Laser alignment of singlet PbH₂ at 1000 GW/cm²

Treat singlet PbH₂ as a rigid rotor with polarizabilities 8.58, 8.99 and 5.44 Å³ along its principal axes of inertia a, b and c (B3LYP/def2-TZVPPD), in a linearly polarized, nonresonant laser. With no angular momentum about the polarization, a state is a function of the polarization's direction n = (x, y, z) in that frame. In GHz, with L = −i n×∇ on the unit sphere, rounded rotational constants, a coupling of 0.3163 per Å³·GW/cm² and an isotropic shift dropped,

H = 148.1 L_x² + 144.8 L_y² + 73.2 L_z² − 990x² − 1120y².

Ignoring nuclear spin, bound the ground level E, the distance δ to the lowest level that is odd under n → −n, and the alignment ⟨y²⟩. All claims are about this model, not about experiment.

Bounds, including derived ones, are rounded outwards (lower ones down, upper ones up). Percentages come from the printed numbers.

Write X = x², Y = y² and Z = z², so that X + Y + Z = 1. Since ‖(iL_x − w·yz)ψ‖² ≥ 0, L_x² ≥ w(Z − Y) − w²YZ for any real w, and cyclically for the other axes. The choices w = (−1.93, 1.5, 0.64) give

148.1 L_x² ≥ −285.833(Z − Y) − 551.65769YZ,
144.8 L_y² ≥ 217.2(X − Z) − 325.8ZX,
73.2 L_z² ≥ 46.848(Y − X) − 29.98272XY,

so H ≥ U ≈ −819.65X − 787.32Y − 503.03Z − 551.66YZ − 325.8ZX − 29.98XY. A quadratic on a triangle is lowest at a corner, or at a stationary point of an edge or of the inside. The corners give −819.65, −787.32 and −503.03, and the stationary points −819.72 at (0, 0.758, 0.242), −819.71 at (0.986, 0, 0.014) and −819.79 at (0.488, 0.383, 0.129). Hence E ≥ −819.8, where the potential alone gives −1120.

The table shows what each square is worth, with the other w's optimized again. If the w's add to zero, U is the local energy of the exponential of a quadratic form, as in Barta's method. Slack is the distance to the best upper bound below, −792.8204146, relative to the zero-point energy 327.

choice | bound | slack
all three free | −819.8 | 8.3%
sum zero: (−1.95, 1.42, 0.53) | −823.7 | 9.4%
without 148.1 L_x² | −963 | 52%
without 144.8 L_y² | −903 | 34%
without 73.2 L_z² | −842.9 | 15%

From above, a constant has energy −2110/3, so E ≤ −703.3, too high by 27% of the zero-point energy. To converge, keep the spherical harmonics of one parity up to degree J (Ritz's upper bound), and among the rest replace the potential by −1120. That lowers H and leaves only degree J + 2 coupled, while higher degrees lie above 73.2(J + 4)(J + 5) − 1120.

J (even, odd) | E | odd level | δ | time
0, 1 | [−865, −703] | [−693, −648] | [10, 217] | 9 ms
2, 3 | [−793.3, −791.1] | [−680.05, −679.74] | [111.0, 113.6] | 10 ms
4, 5 | [−792.8211, −792.8141] | [−680.01096, −680.01039] | [112.803, 112.811] | 10 ms
6, 7 | [−792.8204217, −792.8204146] | [−680.01092184, −680.01092142] | [112.809, 112.810] | 20 ms

This passes the three squares at J = 2. Without the laser δ would be 218, so it is now 0.52 of that. E is concave in the coefficient 1120 of −y², with slope −⟨y²⟩. It is at least −788.322 at 1110 and −797.36 at 1130, and at most −792.82 midway. So (−788.322 + 792.82)/10 ≤ ⟨y²⟩ ≤ (−792.82 + 797.36)/10, and the b axis of singlet PbH₂ has 0.4498 ≤ ⟨y²⟩ ≤ 0.4540. The last Ritz state has means (0.358, 0.452, 0.191) for (X, Y, Z), uncertified.

Gaps and ratios use the printed bounds unless stated. Intermediate decimals and uncertified values are each rounded from full precision.